Casimir inequalities for the spin-½ Heisenberg J₁–J₂ chain

Each site n ∈ ℤ has a spin Sₙ of length ½ (ħ = 1), and

H = Σₙ [4 Sₙ·Sₙ₊₁ + Sₙ·Sₙ₊₂].

Bound the ground-state energy per site, e, in exact rationals by adding angular momenta.

Bounds and percentage ranges are rounded outwards (lower ends down, upper ends up). The gap and percentages come from the printed bounds.

Averaged over n, let x = ⟨Sₙ·Sₙ₊₁⟩ and y = ⟨Sₙ·Sₙ₊₂⟩, so that e = 4x + y. A block here is two groups of spins, with one coupling inside each and one between them. The pairs in a group of total length A add up to [A(A + 1) − Σs(s + 1)]/2, and groups of lengths A ≥ B have a scalar product in [−B(A + 1), AB]. A block's lowest level is a linear inequality on the means, and a linear program combines these.

Single bonds give x ≥ −3/4 and y ≥ −3/4, so e ≥ −3 − 3/4 = −15/4 = −3.75.

Blocks of three spins:
- S₂·(S₁ + S₃) ≥ −½×(1 + 1), so x ≥ −1/2 (the last optimum had −3/4).
- (S₁ + S₂ + S₃)² ≥ 3/4 (spin ½ or more) puts its three pairs' sum at or above (3/4 − 3×3/4)/2, so 2x + y ≥ −3/4 (was −9/4).
Then e = 2x + (2x + y) ≥ −1 − 3/4 = −7/4 = −1.75. An optimal point is x = −1/2, y = 1/4. Such blocks of four, five or six gain nothing in x and y alone.

All two-group blocks of up to six among seven consecutive spins, with 6 unknowns, stay at −7/4.

From above, take products of blocks in which two groups at full length are coupled to their least total spin. The projection theorem gives the moments, and a bond between blocks has their product. Periods of 1, 2, 3, 4 and 6 sites were searched.
- Single spins, repeated every two sites: point S₁ up and S₂ down. Then x = −1/4 and y = 1/4, so e ≤ −3/4 = −0.75.
- Pairs, repeated every two sites: couple S₁ with S₂ to a singlet, so that ⟨S₁·S₂⟩ = −3/4. Then x = (−3/4 + 0)/2 = −3/8 and y = 0, so e ≤ −3/2 = −1.5.
- Up to four spins: nothing lower was found.

Numerically, weighted clusters of 13 spins certify e ≥ −1.615 (4 s), and a matrix-product state of bond dimension 32 certifies e ≤ −1.602 (2 s). The gap between the rational bounds −7/4 and −3/2 is 0.250, about 16% of |e| ≈ 1.602. By the numerical bounds, the rational lower bound's own error is 54 to 60% of that gap.

The matrix-product state has x = −0.439 and y = 0.155 (uncertified). Its excess over −7/4 is the sum of each inequality's slack times its multiplier:

inequality | slack | multiplier | product
x ≥ −1/2 | 0.061 | 2 | 0.122
2x + y ≥ −3/4 | 0.027 | 1 | 0.027

These products, from the rounded means, add up to 0.149.

With coupling J on the y bonds, e = 4x + Jy. Other blocks then matter too:
- S₃·(S₁ + S₅) ≥ −½×(1 + 1), so y ≥ −1/2.

J | optimal x, y | e ≥
0 to 2 | −1/2, 1/4 | −2 + (1/4)J
2 to 16 | −1/8, −1/2 | −1/2 − (1/2)J